Sturmian bounds for H₆⁵⁺ as a piece of the body-centred cubic lattice

Nuclei 1–6, each of charge 1, are fixed at (0,1,0), (1,0,1), (1,2,1), (2,1,0), (2,3,0) and (3,2,1), in units of 2/√3. An electron in ℝ³, at distances r₁, …, r₆ from them, has H = −½Δ − 1/r₁ − … − 1/r₆ in atomic units. We enclose its ground energy E.

Bounds are rounded outwards (lower ones down, upper ones up), and the ratios Mv/v up for E's lower bound and down for its upper one. Gaps and percentages of −E come from the printed bounds.

The point group C₂h makes the sites within {1,2,5,6} and {3,4} equivalent. The table gives the distances Rᵢⱼ, the potential of the other charges Zⱼ, and ⟨H⟩ (rounded up) in each nucleus's own 1s orbital. Distances, overlaps and matrices are shown rounded, but used unrounded.
site | to 1 | to 2 | to 3 | to 4 | to 5 | to 6 | Σ Zⱼ/Rᵢⱼ | 1s energy
1 | 0 | 2 | 2 | 2.31 | 3.27 | 3.83 | 2.00 | −2.42
3 | 2 | 2.31 | 0 | 2 | 2 | 2.31 | 2.37 | −2.75
Site 3 gives E ≤ −2.75, and merging all 6 units of charge gives E ≥ −18.

In the inner product of −½Δ + k²/2, k/rᵢ = Σₙ Pᵢₙ/n, where Pᵢₙ projects on the n² Sturmians of shell n about site i (hydrogen orbitals, all with exponent k). So H ≥ −k²/2 exactly when K = Σ ZᵢPᵢₙ/n is at most k (Birman–Schwinger). Past shell N, replacing 1/n by 1/(N+1) raises K and gives a lower bound on E, while replacing it by 0 gives an upper bound. As Σₙ Pᵢₙ = 1, either leaves a finite matrix.

For N = 1, K ≤ 3 + ½Σ ZᵢPᵢ₁, and that sum's nonzero eigenvalues are those of Mᵢⱼ = S(Rᵢⱼ)Zⱼ, with the overlap S(R) = (1+kR)e^(−kR). For a positive v, the top one lies between the least and greatest (Mv)ᵢ/vᵢ (Collatz–Wielandt). At k = 3.55, S(2) = 0.0067, S(2.31) = 0.0025 and the rest are under 0.0005. With v = 1 the greatest ratio is 1.026. So K ≤ 3 + 1.026/2 ≤ 3.55, and E ≥ −6.30125.
For the upper bound, K ≥ Σ ZᵢPᵢ₁. At k = 1.58, S(2) = 0.176, S(2.31) = 0.121, S(3.27) = 0.035 and S(3.83) = 0.017. Here are M, with its columns summed over equivalent sites, and a v:
M | 1,2,5,6 | 3,4 | v | Mv/v
1 | 1.228 | 0.297 | 3 | 1.625
3 | 0.595 | 1.176 | 4 | 1.622
So K reaches 1.622 ≥ 1.58, and E ≤ −1.2482.

More shells, with k tuned, give these bounds in interval arithmetic. Only functions invariant under C₂h are needed, as the ground state is positive.
N | functions | tail 6/(N+1) | lower | upper | gap/(−E) | time
1 | 2 | 3 | −6.17 | −1.28 | 156% | 60 ms
2 | 9 | 2 | −3.80 | −2.01 | 57% | 50 ms
3 | 24 | 3/2 | −3.27 | −2.63 | 20% | 60 ms
4 | 50 | 6/5 | −3.18 | −2.98 | 6.4% | 60 ms
6 | 147 | 6/7 | −3.145 | −3.114 | 0.99% | 0.1 s
8 | 324 | 2/3 | −3.138 | −3.124 | 0.45% | 0.4 s
12 | 1014 | 6/13 | −3.1342 | −3.1300 | 0.13% | 2.4 s
15 | 1920 | 3/8 | −3.1335 | −3.1313 | 0.070% | 8.0 s
From N = 8 to 15 the gap falls like N^−2.9. The upper bound passes site 3's −2.75 by N = 4. An uncertified Ritz calculation in 294 Gaussians gives −3.1326.

A cut only misprices the weight beyond it. Here, uncertified, are the N = 15 trial state's weights ⟨Pᵢₙ⟩ in percent, the Gaussians' ⟨1/rᵢ⟩ = −∂E/∂Zᵢ, and the same derivative of the N = 2 lower bound.
site | n=1 | 2 | 3 | 4 | 5 | n>5 | ⟨1/rᵢ⟩ | at N=2
1 | 6.2 | 16.9 | 31.8 | 29.2 | 10.7 | 5.2 | 0.535 | 0.985
3 | 25.1 | 34.2 | 28.2 | 9.6 | 0.7 | 2.2 | 0.824 | 1.23
So ⟨−½Δ⟩ ≈ −3.133 + 4×0.535 + 2×0.824 ≈ 0.66. Cutting only some sites from 8 shells to 2 drops the lower bound from −3.138 to −3.565 for {1,2,5,6} (14% of −E) and −3.192 for {3,4} (1.7%).

Changing the charge of {1,2,5,6}, at N = 8:
charge | E
0.25 | [−1.5947, −1.5880]
0.5 | [−2.0962, −2.0880]
0.75 | [−2.6096, −2.5996]
1 | [−3.138, −3.124]
1.25 | [−3.686, −3.662]
1.5 | [−4.263, −4.219]
E is concave in it, with slope −4⟨1/r₁⟩. So the chords from 1 to 0.75 and 1.25 prove 0.51 ≤ ⟨1/r₁⟩ ≤ 0.562.